Anisotropic two-mode Rabi model: which of two sectors lies lower

A doublet (σz = ±1, σ₊ = σ₋† = |↑⟩⟨↓|) couples to untruncated oscillators a and b. In units of a's quantum,
H = a†a + b†b + 0.1σz + 0.3(abσ₊ + a†b†σ₋) + 0.25(a†b†σ₊ + abσ₋).
E₁ is the lowest energy among the states that H connects to |0,0,↓⟩ (no quanta in a, none in b), and E₂ the same for |1,0,↓⟩. Enclose E₂ − E₁.

Bounds are rounded outwards (lower ones down, upper ones up), and pivots are rounded down. Gaps come from the printed numbers.

First sector. abσ₊ annihilates |0,0,↓⟩, and a†b†σ₊ and a†b†σ₋ alternately generate |0,0,↓⟩, |1,1,↑⟩, |2,2,↓⟩, |3,3,↑⟩, |4,4,↓⟩, …. In this chain d(n) = ⟨n|H|n⟩ and β(n) = ⟨n−1|H|n⟩², counting sites from 0.
|2j,2j,↓⟩: d(2j) = 2j + 2j − 0.1 = 4j − 0.1, β(2j) = 0.09(2j)².
|2j+1,2j+1,↑⟩: d(2j+1) = (2j+1) + (2j+1) + 0.1 = 4j + 2.1, β(2j+1) = 0.0625(2j+1)².
Thus d = −0.1, 2.1, 3.9, 6.1, 7.9, 10.1, 11.9, 14.1, … and β = 0, 0.0625, 0.36, 0.5625, 1.44, 1.5625, 3.24, 3.0625, ….

Second sector. abσ₊ annihilates |1,0,↓⟩, and a†b†σ₊ and a†b†σ₋ alternately generate |1,0,↓⟩, |2,1,↑⟩, |3,2,↓⟩, |4,3,↑⟩, |5,4,↓⟩, ….
|2j+1,2j,↓⟩: d(2j) = (2j+1) + 2j − 0.1 = 4j + 0.9, β(2j) = 0.09(2j+1)(2j).
|2j+2,2j+1,↑⟩: d(2j+1) = (2j+2) + (2j+1) + 0.1 = 4j + 3.1, β(2j+1) = 0.0625(2j+2)(2j+1).
Thus d = 0.9, 3.1, 4.9, 7.1, 8.9, 11.1, 12.9, 15.1, … and β = 0, 0.125, 0.54, 0.75, 1.8, 1.875, 3.78, 3.5, ….

In the first sector, ψ = (50, −6, 1) has Σψ² = 2537 and Σdψ² = −250 + 75.6 + 3.9 = −170.5, and the links subtract 2(300√0.0625 + 6√0.36) ≥ 157.2, so ⟨H⟩ ≤ (−170.5 − 157.2)/2537 ≤ −0.129. For any weight q > 0, a link can lower the energy by at most qψ(n)² + (β/q)ψ(n−1)², by a completed square. So H ≥ diag R, with R(n) = d(n) − q(n) − β(n+1)/q(n+1) and q(0) = 0. In the second sector, q(2j) = 1.25(2j+1) and q(2j+1) = 1.25(2j+2) give, for n ≥ 1,
R(2j) = 4j + 0.9 − 1.25(2j+1) − 0.05(2j+1) = 1.4j − 0.4,
R(2j+1) = 4j + 3.1 − 1.25(2j+2) − 0.072(2j+2) = 1.356j + 0.456.
Beyond site 3, R(n) ≥ R(4) = 2.4 ≥ x = 0.84, so there the pivots of H − x, eliminated inwards by p(n) = d(n) − x − β(n+1)/p(n+1), are at least q(n). From q(4) = 6.25, rounding down:
p(3): 6.26 − 1.8/6.25 → 5.972
p(2): 4.06 − 0.75/5.972 → 3.934
p(1): 2.26 − 0.54/3.934 → 2.122
p(0): 0.06 − 0.125/2.122 → 0.001
All are positive, so E₂ ≥ 0.84 > −0.129 ≥ E₁.

Conversely, for E₂, ψ = (50, −8, 2) has Σψ² = 2568 and Σdψ² = 2250 + 198.4 + 19.6 = 2468, and the links subtract 2(400√0.125 + 16√0.54) ≥ 306.3, so ⟨H⟩ ≤ (2468 − 306.3)/2568 ≤ 0.842. For E₁, q(2j) = 1.25(2j) and q(2j+1) = 1.25(2j+1) give
R(2j) = 4j − 0.1 − 1.25(2j) − 0.05(2j+1) = 1.4j − 0.15,
R(2j+1) = 4j + 2.1 − 1.25(2j+1) − 0.072(2j+2) = 1.356j + 0.706.
Beyond site 3, R(n) ≥ R(4) = 2.65 ≥ x = −0.131, and from q(4) = 5:
p(3): 6.231 − 1.44/5 → 5.943
p(2): 4.031 − 0.5625/5.943 → 3.936
p(1): 2.231 − 0.36/3.936 → 2.139
p(0): 0.031 − 0.0625/2.139 → 0.001
Hence 0.969 ≤ E₂ − E₁ ≤ 0.842 + 0.131 = 0.973.

With more digits, and the two gaps' sum relative to the splitting of about 0.970:
last site kept | E₁ | E₂ | both gaps/splitting | decided | time
1 | [−0.1300, −0.1280] | [0.8409, 0.8446] | 0.0059 | yes | 5 ms
2 | [−0.129255, −0.129207] | [0.84105, 0.84120] | 2.0e-4 | yes | 7 ms
3 | [−0.1292365, −0.1292351] | [0.8410829, 0.8410885] | 7.2e-6 | yes | 8 ms
So 0.9703180 ≤ E₂ − E₁ ≤ 0.9703250 from the last row, against 1 without the coupling. The last row's upper states have ⟨a†a⟩ ≈ 0.0141, ⟨b†b⟩ ≈ 0.0141 and ⟨σz⟩ ≈ −0.973, against ⟨a†a⟩ ≈ 1.03, ⟨b†b⟩ ≈ 0.0289 and ⟨σz⟩ ≈ −0.946 (uncertified).

With the couplings scaled by λ:
λ | E₂ − E₁
0.25 | [0.998, 0.999]
0.5 | [0.992, 0.993]
0.75 | [0.983, 0.984]
1 | [0.970, 0.971]
1.25 | [0.952, 0.953]
1.5 | [0.929, 0.930]
2 | [0.863, 0.864]